An off-centre donor in a parabolic well

The confinement has ω_z = 0.1. In effective atomic units and without spin, H = ½p² + 0.005(z − 1)² − 1/r. Enclose E, the second level with L_z = m = 2, in the 3D continuum.

Bounds, including intermediate ones, are rounded outwards (lower ones down, upper ones up). Gaps and percentages come from the printed numbers.

Expanded, H = H₀ − 1/r with H₀ = ½p² + 0.005z² − 0.01z + 0.005. Its spectrum in the sector starts at E₀ = 0.5·0.1 = 0.05.

Dropping the harmonic terms leaves the Coulomb level n = 4, so E ≥ −1/32. Giving 0.385p² to the attraction puts its level n = 4 at −0.03125/0.77. Then H₀ − 0.385p² starts at 0.05·√0.23 ≥ 0.02397. Together, E ≥ −0.01662.

To prove E ≥ ε, show that H − ε has at most one negative eigenvalue. For a share t of the kinetic energy, write H − ε = [t(p² + λ²)/2 − 1/r] + W. The bracket is diagonal in the Sturmians, which are Coulomb functions with the common exponent λ and ⟨1/r⟩ = 1. Its entries are tλn − 1, with n = radial nodes + ℓ + 1, so only the first few are negative. If W ≥ 0, then W ≥ WP(PWP)⁻¹PW for any projector P (Aronszajn), and with P on a few Sturmians that leaves a finite matrix.

Now P takes all Sturmians with n ≤ N. The upper bound is Rayleigh–Ritz's in the same shells, with its own λ, and both are checked in interval arithmetic.
N | functions | λ | t | lower | upper | gap/binding | seconds, given λ
4 | 3 | 0.3 | 0.79 | −0.013 | 0.100 | 3.0 | 0.01
5 | 6 | 0.4 | 0.51 | −0.006 | 0.058 | 1.7 | 0.01
7 | 15 | 0.5 | 0.32 | 0.000 | 0.032 | 0.86 | 0.01
9 | 28 | 0.5 | 0.293 | 0.0051 | 0.0217 | 0.44 | 0.02
12 | 55 | 0.4 | 0.39 | 0.0078 | 0.0162 | 0.22 | 0.02
16 | 105 | 0.5 | 0.26 | 0.0102 | 0.01351 | 0.089 | 0.03
22 | 210 | 0.8 | 0.109 | 0.01210 | 0.012716 | 0.016 | 0.2
30 | 406 | 0.8 | 0.108 | 0.012594 | 0.0126344 | 0.0011 | 0.6
38 | 666 | 1 | 0.071 | 0.0126286 | 0.0126308 | 5.9e-5 | 0.8
The binding energy obeys 0.0373692 ≤ E₀ − E ≤ 0.0373714, and relative gaps use its lower end. The earlier lower bounds fall short of the best upper one by 117% (free atom) and 78% (shared kinetic energy). For a host like GaN (mass 0.22, permittivity 9.5) the energy unit is 66.3 meV, so this level lies about 2.48 meV below E₀.

Keeping only the lowest angular momenta, at N = 22 and the same λ, with t searched afresh:
max ℓ | its weight in ψ at N = 38 (uncertified) | lower | upper
2 | 0.5706 | −0.049 | 0.093
3 | 0.0106 | −0.030 | 0.084
4 | 0.2086 | −0.023 | 0.048
5 | 0.0111 | −0.013 | 0.044
6 | 0.1019 | −0.006 | 0.030

The best Ritz function's moments (uncertified) are ⟨1/r⟩ ≈ 0.0713, ⟨x² + y²⟩ ≈ 373, ⟨z²⟩ ≈ 5.74 and ⟨z⟩ ≈ 0.939.

Other levels, bounded the same way:
sector | level | lower | upper | level − E ≥ | ≤
m = 0 | 1 | −0.490351 | −0.490346 | −0.502982 | −0.502974
m = 1 | 1 | −0.101515 | −0.101514 | −0.114146 | −0.114142
m = 2 | 1 | −0.020059 | −0.020058 | −0.032690 | −0.032686

Varying the offset, which leaves E₀ the same:
offset | binding at least | at most
0.1 | 0.037667 | 0.037705
0.6 | 0.037560 | 0.037599
1 | 0.037369 | 0.037372
1.3 | 0.037158 | 0.037201